A stack of two layers of electrons

Fermions with the Coulomb interaction fill parallel planes, each with density 1/(πr_s²) and a neutralizing background in that plane, with no tunnelling. In Hartree units, we bound the ground-state energy per particle, ε, for d = 20, 40 and 80.

Layer | Height z | Charge | r_s | Flavours | Principal masses
1 | 0 | −1 | 50 | 2 | 1, 4
2 | d | −1 | 60 | 6 | 1

Bounds on ε are rounded outwards (lower ones down, upper ones up). Gaps and the trial's gain come from the printed numbers.

A layer with ν flavours has kinetic energy at least t = 1/(ν m r_s²), and its Fermi sea has the exchange energy −8/(3π√ν r_s), with m the masses' geometric mean and exchange reduced by the ellipse. From above, each layer is independently a sea, a polarized sea or a crystal (a polarized determinant of Gaussians on a triangular lattice). Let x be its share of the particles.

Layer | Share x | t | Exchange | Best state | Kinetic | Potential
1 | 36/61 | 0.000100 | −0.0117 | crystal | 0.00113 | −0.02119
2 | 25/61 | 0.0000463 | −0.00578 | crystal | 0.00106 | −0.01751
So Σxt = 0.00008 and ε ≤ −0.0185.

From below (Onsager, Lieb–Narnhofer), smear each charge of layer i, and its background, over a ball of radius Rᵢ, and let zᵢⱼ be the layers' distances. By Newton's theorem that can only lower repulsion. The smeared energy is positive, once the self-energies 3x/(5R) are added. A sheet's potential is −2πn|z|, so unsmearing the backgrounds costs xᵢ⟨|zᵢⱼ + h − h′| − zᵢⱼ⟩/r_s,j² for each ordered pair of layers, h and h′ being heights in their balls. Within a layer that's 18xR/(35r_s²). For hollow shells 3/5 and 18/35 become 1/2 and 2/3.

d = 20 | 1 | 2
R | 44 | 44
R/r_s | 0.88 | 0.73
self-energy | 0.00805 | 0.00559
own background | 0.00534 | 0.00258
The overlap 1–2 (44 + 44 > 20) costs 0.00258. So ε ≥ 0.00008 − 0.01364 − 0.00792 − 0.00258, which certifies −0.0241.

d = 40 | 1 | 2
R | 47 | 50
R/r_s | 0.94 | 0.83
self-energy | 0.00753 | 0.00492
own background | 0.00571 | 0.00293
The overlap 1–2 (47 + 50 > 40) costs 0.00086. So ε ≥ 0.00008 − 0.01245 − 0.00864 − 0.00086, which certifies −0.0219.

d = 80 | 1 | 2
R | 53 | 62
R/r_s | 1.1 | 1.0
self-energy | 0.00668 | 0.00397
own background | 0.00643 | 0.00363
The overlap 1–2 (53 + 62 > 80) costs 0.00005. So ε ≥ 0.00008 − 0.01065 − 0.01006 − 0.00005, which certifies −0.0207.

ε ≥ | d = 20 | d = 40 | d = 80
equal shells | −0.0252 (R = 35) | −0.0229 (R = 39) | −0.0216 (R = 45)
unequal shells | −0.0252 | −0.0229 | −0.0215
unequal balls | −0.0241 | −0.0219 | −0.0207
best gap/0.0186, the trial's gain over Σxt | 30% | 18% | 12%